Onsager's lower bound for Gd⁴⁶⁺

Gd⁴⁶⁺ (argon-like gadolinium) has 18 electrons and a fixed nucleus, with H = Σᵢ(−½∇ᵢ² − 64/rᵢ) + W (continuum, nonrelativistic, atomic units), where W sums 1/rᵢⱼ over 153 pairs. Bound its lowest energy E by replacing W with a one-electron potential.

Bounds are rounded outwards (lower ones down, upper ones up). Gaps and percentages come from the printed numbers.

The Hartree–Fock determinant [Ne] 3s² 3p⁶ ¹S gives E ≤ −8917. Its repulsion, 1038, is a spherical Hartree energy of 1176 less X = 138 for exchange and self-interaction. Dropping W leaves hydrogenic shells with 2, 8 and 8 electrons, so E ≥ −64²(2/2 + 8/8 + 8/18) ≥ −10013.

Smear each electron into a unit cloud ∝ exp(−|x − xᵢ|²/s²). By Newton's theorem two clouds repel by at most 1/rᵢⱼ, and the 18 clouds minus any screening charge σ have positive Coulomb energy, a square that we drop. If σ is a sum of Gaussians with charges q and radii a,

W ≥ Σᵢu(rᵢ) − D,  u(r) = Σq erf(r/√(a² + s²))/r − 1/(√(2π)s),  D = ΣΣqq′/√(π(a² + a′²)).

The electrons are now independent, so E is at least the sum of the 18 lowest levels of −½∇² − 64/r + u, less D. One Gaussian, with q = 15.8, a = 0.1 and s = 0.042, makes u = 15.8 erf(r/√0.011764)/r − 1/(0.042√(2π)) and D = 15.8²/(0.1√(2π)) ≤ 995.92. Sturm counts bound the levels from below, per electron: 1s² −1896.40, 2s² −392.22, 2p⁶ −383.90, 3s² −160.51, 3p⁶ −155.91, so E ≥ −8137.12 − 995.92 ≥ −9134.

Mean radii run from 0.024 to 0.24, so let each electron take, at each r, the allowed s that makes u largest. Each row refits the parameters (the first four rows start from the later ones), and its gap is measured from −8917.

Gaussians in σ | total charge | allowed widths | E ≥ | gap | gap/X | seconds
1 | 15.8 | 0.042 | −9134 | 217 | 1.57 | 0.4
3 | 18 | 0.039 | −9109 | 192 | 1.39 | 0.4
3 | 17.96 | 0.028, 0.076 | −9064 | 147 | 1.07 | 0.4
3 | 18 | 0.021, 0.038, 0.087 | −9052 | 135 | 0.978 | 0.4
1 | 15.1 | all | −9086 | 169 | 1.22 | 0.3
2 | 17.6 | all | −9045 | 128 | 0.928 | 0.3
3 | 17.8 | all | −9042 | 125 | 0.906 | 1

Of the first row's gap, more Gaussians alone remove 12%, free widths alone 22%, and both 42%.

With the single width 0.039, (q, a) = (1.3, 0.042), (6.5, 0.069), (10.2, 0.19) gives D ≤ 1043.82 and, per electron, the lower bounds 1s² −1886.13, 2s² −390.89, 2p⁶ −381.36, 3s² −156.14, 3p⁶ −151.70, so E ≥ −8064.68 − 1043.82 ≥ −9109.

The last row's (q, a) = (1.9, 0.024), (6.4, 0.069), (9.5, 0.2) gives D ≤ 1090.06 (the unrounded sum of self-energies near 60.0, 237, 180 and cross terms near 188, 101, 324). At a few radii, with one term for each Gaussian and the smeared electron's self-energy last, adding the terms as rounded:

r | best s | u(r) | screened charge 64 − ru
0.01 | 0.016 | 71 + 101 + 53 − 25 = 200 | 62.0
0.02 | 0.018 | 62 + 99 + 53 − 22 = 192 | 60.2
0.05 | 0.028 | 35.9 + 84.2 + 52.0 − 14.2 = 157.9 | 56.1
0.1 | 0.045 | 18.9 + 58.5 + 48.4 − 8.9 = 116.9 | 52.3
0.2 | 0.085 | 9.5 + 31.7 + 38.3 − 4.7 = 74.8 | 49.0
0.5 | 0.23 | 3.79 + 12.76 + 18.61 − 1.73 = 33.43 | 47.3

Its lowest levels, beside those of the bare nucleus:

subshell | electrons | −64²/2n² | level ≥ | running sum
1s | 2 | −2048 | −1860.89 | −3721.78
2s | 2 | −512 | −388.09 | −4497.96
2p | 6 | −512 | −377.13 | −6760.74
3s | 2 | −228 | −152.07 | −7064.88
3p | 6 | −228 | −147.69 | −7951.02

So E ≥ −7951.02 − 1090.06 ≥ −9042, and the gap of 125 is 1.4% of the upper bound's size and 12% of the repulsion. Deleting each Gaussian in turn, without refitting, costs 55, 245 and 183.

Evaluating each step in the determinant splits the gap (uncertified):

source | first row | last row
smearing | 107.5 | 56.3
square: clouds about their mean | 82.5 | 66.1
square: that mean minus σ | 23.0 | 0.1
the rest: orbital relaxation, mesh and rounding | 4.0 | 2.5

The hole energy, u minus the potential of σ, stands in for exchange. Per electron:

orbital | ⟨r⟩ | s there | exchange | hole energy | ratio
1s | 0.024 | 0.019 | −22.3 | −33.7 | 1.5
2s | 0.10 | 0.045 | −8.28 | −14.6 | 1.8
2p | 0.085 | 0.040 | −8.24 | −16.6 | 2.0
3s | 0.24 | 0.10 | −3.69 | −6.92 | 1.9
3p | 0.23 | 0.096 | −3.33 | −7.39 | 2.2

Summed over the determinant's electrons, hole energies overshoot exchange by 23, 63 and 31 in shells n = 1, 2 and 3. The gap is 86% of the 3p orbital's binding energy, 145.